Free energy of the Ising antiferromagnet in a field on the kagome lattice

The infinite kagome lattice has sites A, B and C in each cell (x,y). The bonds are A–B, A–B(−1,0), A–C, A–C(0,−1), B–C, B–C(1,−1) and their translates, where a bare letter means cell 0. Each site has a spin + or −, and δᵢⱼ is 1 for equal spins and 0 otherwise, while uᵢ is 1 for + and 0 for −. The Boltzmann weight has a factor (2/5)^δᵢⱼ for each bond and (5/2)^uᵢ for each site. Up to a shift of the energy's zero, that is H = −ΣJσᵢσⱼ − hΣσᵢ with βJ = −0.458 and βh = 0.458. Z sums these weights on a box of N sites with free boundaries. Bound p = lim (ln Z)/N, which is −βf per site.

Bounds are rounded outwards (lower ones down, upper ones up). Gaps and percentages come from the printed numbers.

Give the states +, − independent probabilities (7/12, 5/12) on every site. By Gibbs–Bogoliubov, p is at least any state's entropy plus its mean log weight, here 0.6792 + (37/36) ln(2/5) + (7/12) ln(5/2), so p ≥ 0.2719.

Order the sites by y, then x, then letter, and write the weight as a product of one factor W per site, which depends on that site and on a few earlier ones, its shield. Summing over the last site turns its W into a number R(shield), and so on backwards, so each site multiplies Z by between min R and max R. Moving a positive factor from some sites in one W to their translates in another leaves p unchanged, and can make R more even. Each site is numbered 0, and its shield 1, 2, … is the first k of its list.
A: B(−1,0), C(0,−1), C(1,−1), C(−1,0), C(2,−1), C(−2,0), C(3,−1), C(−3,0), C(4,−1), C(−4,0)
B: A, C(1,−1), C(2,−1), C(−1,0), C(3,−1), C(−2,0), C(4,−1), C(−3,0), C(5,−1), C(−4,0)
C: B, A, C(−1,0), C(2,−1), C(−2,0), C(1,−1), C(3,−1), C(−3,0), C(4,−1), C(−4,0)

With nothing moved, only the sites that interact with site 0 matter.
A: W = (2/5)^(−u₀ + δ₀₁ + δ₀₂), so R(++) = R(+−) = R(−+) = 2/5 + 1 = 7/5, R(−−) = 5/2 + 4/25 = 133/50.
B: W = (2/5)^(−u₀ + δ₀₁ + δ₀₂), so R(++) = R(+−) = R(−+) = 2/5 + 1 = 7/5, R(−−) = 5/2 + 4/25 = 133/50.
C: W = (2/5)^(−u₀ + δ₀₁ + δ₀₂), so R(++) = R(+−) = R(−+) = 2/5 + 1 = 7/5, R(−−) = 5/2 + 4/25 = 133/50.
Hence 7/5 × 7/5 × 7/5 ≤ e^(3p) ≤ 133/50 × 133/50 × 133/50, and 0.336 ≤ p ≤ 0.979.

At k = 2, move factors from 1,2 of A to 0,2 of B; 1,2 of C to 0,1 of B; 1 of A to 0 of B; 2 of A to 0 of C; 2 of C to 0 of A and 1 of C to 0 of B.
A: W = (2/5)^(−u₀ + δ₀₁ + δ₀₂) · (5/7)^δ₁₂ · (14/11)^(−u₀ + u₁ + u₂), so R(++) = 4/11 + 140/121 = 184/121, R(+−) = R(−+) = 1 + 28/55 = 83/55, R(−−) = 275/196 + 4/35 = 1487/980.
B: W = (2/5)^(−u₀ + δ₀₁ + δ₀₂) · (7/5)^(δ₀₁ + δ₀₂) · (11/14)^(2u₀), so R(++) = 0.484 + 1 = 1.484, R(+−) = R(−+) = 0.864 + 0.560 = 1.424, R(−−) = 1.543 + 0.314 = 1.857.
C: W = (2/5)^(−u₀ + δ₀₁ + δ₀₂) · (5/7)^δ₁₂ · (11/14)^(u₀ − u₁ − u₂), so R(++) = 4/11 + 140/121 = 184/121, R(+−) = R(−+) = 1 + 28/55 = 83/55, R(−−) = 275/196 + 4/35 = 1487/980.
Hence, rounding outwards, 83/55 × 1.424 × 83/55 ≤ e^(3p) ≤ 184/121 × 1.857 × 184/121, and 0.392 ≤ p ≤ 0.486.

Next, arbitrary moved factors are optimized for each side separately, the lower one by a local search. The upper bound is then the Markov entropy decomposition, which replaces the entropy per site by that of a site given its shield. Gaps are relative to Δ = p − 0.2350, the gain over uniformly random states, which is 0.180 at the midpoint of the best bounds.
k | shield states | p ≥ | p ≤ | gap/Δ | time
2 | 12 | 0.396 | 0.439 | 24% | 0.1 s
3 | 24 | 0.4115 | 0.4181 | 3.7% | 0.1 s
4 | 48 | 0.4131 | 0.4174 | 2.4% | 0.2 s
5 | 96 | 0.4144 | 0.4161 | 0.94% | 0.2 s
6 | 192 | 0.41514 | 0.41557 | 0.24% | 0.4 s
7 | 384 | 0.41528 | 0.41540 | 0.067% | 0.6 s
8 | 768 | 0.415324 | 0.415370 | 0.026% | 2 s
9 | 1,536 | 0.415339 | 0.415352 | 0.0072% | 9 s
10 | 3,072 | 0.4153438 | 0.4153488 | 0.0028% | 52 s

Adding C(1,−1) for A, C(2,−1) for B and C(−1,0) for C at k = 3 divides the gap by 6.5, while adding C(−1,0) for A, C(−1,0) for B and C(2,−1) for C at k = 4 removes 35% of it. The Bethe approximation, 0.4643, lies 27% of Δ above the best upper bound. At k = 7, the upper bound is 0.979 with nothing moved, 0.6237 with one-site factors, 0.41701 with pairs, 0.41544 with triples, 0.41541 with four-site factors and 0.41540 with all.

The local distribution that attains the k = 10 upper bound has, uncertified, ⟨δᵢⱼ⟩ = 0.378 and ⟨uᵢ⟩ = 0.569, against 0.514 and 0.583 in the product state. With the weight (5/2)^(uᵢ) changed to w^(uᵢ), w = 500/201 gives p ≤ 0.4125098 and w = 201/80 gives p ≤ 0.4181896. As p is convex in ln w, with slope ⟨uᵢ⟩, chords to p ≥ 0.4153438 prove 0.5682 ≤ ⟨uᵢ⟩ ≤ 0.5706, averaged over sites.